Four protons and five neutrons in the 0g9/2 shell with an attraction in J = 8 pairs alone: bounds on the lowest I = 3/2, T = 1/2 level

Four protons and five neutrons occupy one j = 9/2 orbit, a finite basis of 20 states. In MeV,
H = −n₈,
where n_J counts the pairs of angular momentum J = 0, …, 9 (isospin 1 for even J, 0 for odd). The lowest level thus has as many J = 8 pairs as its quantum numbers permit. Bound E, the lowest of the 55 levels with total spin I = 3/2 and isospin T = 1/2.

After allowing for any numerical error, bounds are rounded outwards (lower ones down, upper ones up), and the certificate's collected terms down. Gaps and percentages come from the printed numbers.

⟨H⟩ depends only on the mean n_J ≥ 0, so minimizing it under any conditions that every state obeys bounds E from below. There are 9·8/2 = 36 pairs, so E ≥ 36·(−1) = −36. Written as a sum over pairs, T² fixes Y = n₀ + n₂ + n₄ + n₆ + n₈ at T(T + 1)/2 + 3·9·7/8 = 24. Likewise I² fixes X = 2 n₁ + 6 n₂ + 12 n₃ + 20 n₄ + 30 n₅ + 42 n₆ + 56 n₇ + 72 n₈ + 90 n₉ at I(I + 1) + 9·7·j(j + 1) = 15/4 + 6237/4 = 1563. These sum rules give −21.38, at n₀ = 21/8, n₁ = 12 and n₈ = 171/8.

The square of the rank-k multipole operator (k = 2, …, 9) can't be negative. Recoupled into pairs, it is G_k = 9 + 2 Σ R_k(J) n_J ≥ 0, with R_k(J) = −10(−1)^J{9/2 9/2 J; 9/2 9/2 k} (a 6j symbol). The isovector one (k ≥ 1) is G′_k = 27 + 2 (Σ_(J even) − 3 Σ_(J odd)) R_k(J) n_J ≥ 0. The SO(5) quasi-spin Casimir gives n₀ = [(9 − v)(17 − v)/4 + t(t + 1) − 3/4]/10 at seniority v and reduced isospin t. State counting allows (v, t) = (3, 3/2), (3, 1/2), (5, 3/2), (5, 1/2) and (7, 3/2), with n₀ = 12/5, 21/10, 3/2, 6/5 and 4/5, and two more, down to 0, so n₀ ≤ 12/5.

Of these 18 inequalities the minimum violates six. Each step imposes the violated one that raises the bound most. Only the closest runners-up are named, and bounds come from the unrounded minima.
1. G₃ = 9 − (6006 n₀ + 4550 n₁ + 2093 n₂ − 555 n₃ − 2429 n₄ − 2709 n₅ − 1120 n₆ + 1568 n₇ + 2940 n₈ − 1764 n₉)/3003 is −35.4 there. Imposing G₃ ≥ 0 gives E ≥ −17.63, at n₃ ≈ 10.76, n₄ ≈ 6.37, n₅ ≈ 1.24 and n₈ ≈ 17.63. In its place, G′₉ (which was −37) would give −19.41, G′₂ (which was −39) would give −19.84 and G₅ (which was −16) would give −20.42.
2. G₄ = 9 + (2574 n₀ + 1534 n₁ + 39 n₂ − 1041 n₃ − 1051 n₄ − 51 n₅ + 984 n₆ + 664 n₇ − 1116 n₈ + 324 n₉)/1287 is −20.2 there. Imposing G₄ ≥ 0 gives E ≥ −15.43, at n₀ ≈ 4.13, n₄ ≈ 4.30, n₅ = 12, n₆ ≈ 0.147 and n₈ ≈ 15.43. In its place, G′₈ (which was −12) would give −17.11 and G′₅ (which was −7.3) would give −17.44.
3. G₅ = 9 − (858 n₀ + 338 n₁ − 247 n₂ − 387 n₃ − 17 n₄ + 339 n₅ + 104 n₆ − 376 n₇ + 204 n₈ − 36 n₉)/429 is −15.9 there. Imposing G₅ ≥ 0 gives E ≥ −14.12, at n₁ ≈ 1.36, n₂ ≈ 3.23, n₃ ≈ 4.10, n₅ ≈ 6.53, n₆ ≈ 6.66 and n₈ ≈ 14.11. In its place, G′₇ (which was −16) would give −14.77.
4. G₆ = 9 + (858 n₀ + 130 n₁ − 416 n₂ − 160 n₃ + 328 n₄ + 104 n₅ − 365 n₆ + 247 n₇ − 75 n₈ + 9 n₉)/429 is −1.80 there. Imposing G₆ ≥ 0 gives E ≥ −14.07, at n₀ ≈ 0.957, n₁ ≈ 0.563, n₂ ≈ 1.88, n₃ ≈ 5.75, n₅ ≈ 5.69, n₆ ≈ 7.10 and n₈ ≈ 14.07. In its place, G′₃ (which was −0.34) would give −14.11.
5. G′₃ = 27 − (6006 n₀ − 13650 n₁ + 2093 n₂ + 1665 n₃ − 2429 n₄ + 8127 n₅ − 1120 n₆ − 4704 n₇ + 2940 n₈ + 5292 n₉)/3003 is −3.38 there. Imposing G′₃ ≥ 0 gives E ≥ −14.07, at n₀ ≈ 0.708, n₁ ≈ 0.989, n₂ ≈ 1.77, n₃ ≈ 5.49, n₄ ≈ 0.316, n₅ ≈ 5.53, n₆ ≈ 7.14 and n₈ ≈ 14.06.
Now all 18 hold. For a certificate, subtract the conditions with rounded multipliers, collect terms, and give all 36 pairs the lowest coefficient:
H ≥ H − 0.2335 G₃ − 0.2424 G₄ − 0.1195 G₅ − 0.02689 G₆ − 0.0006058 G′₃ − 0.002011 (Y − 24) + 0.009275 (X − 1563)
≥ −20.0656 + 0.1666 n₀ + 0.1666 n₁ + 0.1667 n₂ + 0.1667 n₃ + 0.1667 n₄ + 0.1667 n₅ + 0.1667 n₆ + 0.3950 n₇ + 0.1667 n₈ + 0.6270 n₉
≥ −20.0656 + 36·0.1666 ≥ −14.07.
Leaving out one group at a time, the linear program falls to −17.32 without the odd-rank G_k, to −17.11 without the even-rank G_k and by just 0.002 (before rounding) without the G′_k, and can spare seniority.

Trial states in this sector bound E from above. One of greatest G₂, with n_J ≈ 1.03, 1.16, 5.15, 1.85, 5.18, 2.01, 4.27, 1.94, 8.37, 5.03, gives E ≤ −8.37. The best I = 3/2, T = 1/2 vector in 3,005 determinants (1 s), with n_J ≈ 0.49, 1.63, 1.80, 2.89, 3.76, 3.69, 6.69, 3.09, 11.26, 0.71, gives E ≤ −11.26. The best vector's excess of 2.81 MeV over −14.07 comes from the certificate's terms (multiplier times value in the unrounded state), led by 0.2424·3.54 for G₄ (31%), 0.2284·3.09 for n₇ (25%), 0.1195·3.40 for G₅ (14%), 0.2335·1.47 for G₃ (12%) and 0.4604·0.708 for n₉ (12%).

For O of the form a†a†a† (T1) or a†a†a (T2), the three-body terms of O†O + OO† ≥ 0 cancel, which leaves 49 matrix conditions on the n_J, of size ≤ 10. Step 5 violates 28, above all T2 at rank 3/2 and isospin 1/2. That one implies −5 n₀ − 2 n₁ − 36 n₂ + 15 n₃ + 92 n₄ + 21 n₅ + n₆ + 33 n₇ − 33 n₈ + 20 n₉ ≥ 0, where step 5 has −299, and this cut alone gives −13.80. With all 49, a minimum (uncertified) has n_J ≈ 0.05, 2.23, 0.94, 3.84, 3.32, 3.65, 7.22, 2.22, 12.47, 0.06.
conditions | E ≥ | gap | time
sum rules | −21.38 | 462% | <1 ms
linear program | −14.07 | 128% | 3 ms
+ T1 | −12.95 | 77% | 40 ms
+ T2 | −12.47 | 55% | 0.1 s
Gaps to the upper bound are shares of the 2.19 MeV of binding below −9.07, the mean energy of all T = 1/2 states. So −12.47 ≤ E ≤ −11.26 MeV, with the lower bound from the T2 row, whose own certificate isn't printed.

Nearby spins have these numbers of levels, two lower bounds and upper bound.
I | levels | linear program | + T1, T2 | E ≤
1/2 | 30 | −14.04 | −12.46 | −12.14
3/2 | 55 | −14.07 | −12.47 | −11.26
5/2 | 80 | −14.11 | −12.49 | −11.41
7/2 | 101 | −14.18 | −12.52 | −11.04
9/2 | 116 | −14.26 | −12.55 | −11.18
11/2 | 126 | −14.37 | −12.59 | −11.12
13/2 | 132 | −14.49 | −12.64 | −11.32
15/2 | 130 | −14.62 | −12.68 | −11.40
A further trial vector, of unrestricted spin, puts the lowest T = 1/2 level at or below −13.80. Run on all 25 possible spins, listed or not, the linear program excludes none. Adding T1 and T2 leaves 43/2 ≤ I ≤ 49/2, the least bound among the rest being −13.71 at I = 41/2.